Sharing out the kinetic energy in H₈⁷⁺ as a piece of the simple cubic lattice

Nuclei 1–8, each of charge 1, are fixed at (0,0,1), (0,1,1), (1,1,0), (1,1,1), (1,1,2), (1,2,1), (2,0,1) and (2,1,1), in units of 0.8. An electron in ℝ³, at distances r₁, …, r₈ from them, has H = −½Δ − 1/r₁ − … − 1/r₈ in atomic units. How well do fragments of fewer than 8 nuclei bound its ground energy E from below?

Bounds are rounded outwards (lower ones down, upper ones up). Gaps, and the percentages of them closed, come from the printed bounds.

The point group C₂v makes the sites within {1,7}, {2,8} and {3,5} equivalent. The distances are
site | to 1 | to 2 | to 3 | to 4 | to 5 | to 6 | to 7 | to 8
1 | 0 | 0.8 | 1.39 | 1.13 | 1.39 | 1.79 | 1.6 | 1.79
2 | 0.8 | 0 | 1.13 | 0.8 | 1.13 | 1.13 | 1.79 | 1.6
3 | 1.39 | 1.13 | 0 | 0.8 | 1.6 | 1.13 | 1.39 | 1.13
4 | 1.13 | 0.8 | 0.8 | 0 | 0.8 | 0.8 | 1.13 | 0.8
6 | 1.79 | 1.13 | 1.13 | 0.8 | 1.13 | 0 | 1.79 | 1.13

If H is an average of Hamiltonians with charges on fewer sites, E is at least the average of their ground energies, since H's ground state is a trial state for each of these fragments. If each fragment's weight is shared among its images under C₂v, it's enough to match the total charges 2 on {1,7}, 2 on {2,8}, 2 on {3,5}, 1 on {4} and 1 on {6}. Single atoms do best with charge 8 each and the weights 1/4, 1/4, 1/4, 1/8 and 1/8, which gives E ≥ −32. For more sites, a search with linear programs picks weights, and charges in steps of 0.5. Beyond pairs it skips some sets of sites, favouring the most spread out. Pairs are certified in spheroidal coordinates, larger fragments by Birman–Schwinger.

With nearest-neighbour pairs:
−½Δ − 5/r₁ − 5/r₂ (sites 0.8 apart) ≥ −19.91, weight 2/5
−½Δ − 5/r₃ − 1.5/r₄ (sites 0.8 apart) ≥ −14.40, weight 2/5
−½Δ − 2/r₄ − 5/r₆ (sites 0.8 apart) ≥ −15.05, weight 1/5
The charges add up: (2/5)(5) = 2 on {1,7}; (2/5)(5) = 2 on {2,8}; (2/5)(5) = 2 on {3,5}; (2/5)(1.5) + (1/5)(2) = 1 on {4}; (1/5)(5) = 1 on {6}. So E ≥ −(2/5)(19.91) − (2/5)(14.40) − (1/5)(15.05) ≥ −16.74.

With all pairs:
−½Δ − 4/r₁ − 4/r₄ (sites 1.13 apart) ≥ −12.07, weight 1/4
−½Δ − 4/r₁ − 4/r₆ (sites 1.79 apart) ≥ −10.32, weight 1/4
−½Δ − 4/r₂ − 4/r₈ (sites 1.6 apart) ≥ −10.65, weight 1/4
−½Δ − 4/r₃ − 4/r₅ (sites 1.6 apart) ≥ −10.65, weight 1/4
The charges add up: (1/4)(4) + (1/4)(4) = 2 on {1,7}; (1/4)(8) = 2 on {2,8}; (1/4)(8) = 2 on {3,5}; (1/4)(4) = 1 on {4}; (1/4)(4) = 1 on {6}. So E ≥ −(1/4)(12.07) − (1/4)(10.32) − (1/4)(10.65) − (1/4)(10.65) ≥ −10.93.

With triples:
−½Δ − 2.5/r₁ − 3/r₃ − 3/r₅ (sites 1.39, 1.39, 1.6 apart) ≥ −8.72, weight 1/45
−½Δ − 3/r₁ − 2.5/r₄ − 2.5/r₆ (sites 1.13, 1.79, 0.8 apart) ≥ −9.29, weight 7/45
−½Δ − 2.5/r₁ − 2/r₄ − 2/r₈ (sites 1.13, 1.79, 0.8 apart) ≥ −6.92, weight 1/9
−½Δ − 3/r₁ − 2.5/r₄ − 2.5/r₈ ≥ −9.29, weight 7/45
−½Δ − 3/r₁ − 2.5/r₆ − 2.5/r₈ (sites 1.79, 1.79, 1.13 apart) ≥ −7.73, weight 11/45
−½Δ − 2.5/r₂ − 3/r₃ − 3/r₅ (sites 1.13, 1.13, 1.6 apart) ≥ −9.44, weight 14/45
The charges add up: (1/45)(2.5) + (7/45)(3) + (1/9)(2.5) + (7/45)(3) + (11/45)(3) = 2 on {1,7}; (1/9)(2) + (7/45)(2.5) + (11/45)(2.5) + (14/45)(2.5) = 2 on {2,8}; (1/45)(6) + (14/45)(6) = 2 on {3,5}; (7/45)(2.5) + (1/9)(2) + (7/45)(2.5) = 1 on {4}; (7/45)(2.5) + (11/45)(2.5) = 1 on {6}. So E ≥ −(1/45)(8.72) − (7/45)(9.29) − (1/9)(6.92) − (7/45)(9.29) − (11/45)(7.73) − (14/45)(9.44) ≥ −8.68.

With quadruples:
−½Δ − 2/r₁ − 2/r₄ − 2/r₆ − 2/r₇ (sites 1.13, 1.79, 1.6, 0.8, 1.13, 1.79 apart) ≥ −8.02, weight 1/2
−½Δ − 2/r₂ − 2/r₃ − 2/r₅ − 2/r₈ (sites 1.13, 1.13, 1.6, 1.6, 1.13, 1.13 apart) ≥ −7.85, weight 1/2
The charges add up: (1/2)(4) = 2 on {1,7}; (1/2)(4) = 2 on {2,8}; (1/2)(4) = 2 on {3,5}; (1/2)(2) = 1 on {4}; (1/2)(2) = 1 on {6}. So E ≥ −(1/2)(8.02) − (1/2)(7.85) ≥ −7.94.

All 8 nuclei together, with 11 Sturmian shells each, give −7.5496 ≤ E ≤ −7.5451 in 2.0 s. Gaps are measured from −7.5451.
fragments | site sets tried | lower | gap/(−E) | previous gap closed | added time
atoms | 5 | −32 | 324% | – | –
nearest-neighbour pairs | 4 | −16.74 | 122% | 62% | 0.4 s
all pairs | 14 | −10.93 | 45% | 63% | 0.2 s
triples | 14 | −8.68 | 15% | 66% | 33 s
quadruples | 12 | −7.94 | 5.2% | 65% | 19 s

By weight, the chosen pairs are 1.53 apart, against 1.23 over all 28 pairs. Searching again without one pair and its equivalents takes −10.93 to −11.49 for {3,5}, −11.36 for {1,4}, −11.28 for {1,6} and −11.28 for {2,8}. The pair bound lets each fragment choose its own state, with these uncertified moments:
state | ⟨−½Δ⟩ | ⟨1/r⟩ at 1,7 | ⟨1/r⟩ at 2,8 | ⟨1/r⟩ at 3,5 | ⟨1/r⟩ at 4 | ⟨1/r⟩ at 6
{1,4}, charges 4, 4 | 6.99 | 2.38 | – | – | 2.38 | –
{1,6}, charges 4, 4 | 7.64 | 2.24 | – | – | – | 2.24
{2,8}, charges 4, 4 | 7.45 | – | 2.26 | – | – | –
{3,5}, charges 4, 4 | 7.45 | – | – | 2.26 | – | –
all 8 | 1.9 | 0.889 | 1.19 | 1.16 | 1.85 | 1.15
On average they pay 7.38 of kinetic energy for 18.3 of attraction, where the real state pays 1.9 for 9.4.

The nuclei repel by at least 24.58, so the −16.74 from nearest-neighbour pairs, unlike the atoms' bound, puts this geometry above −0.5, the energy of hydrogen and 7 distant bare nuclei.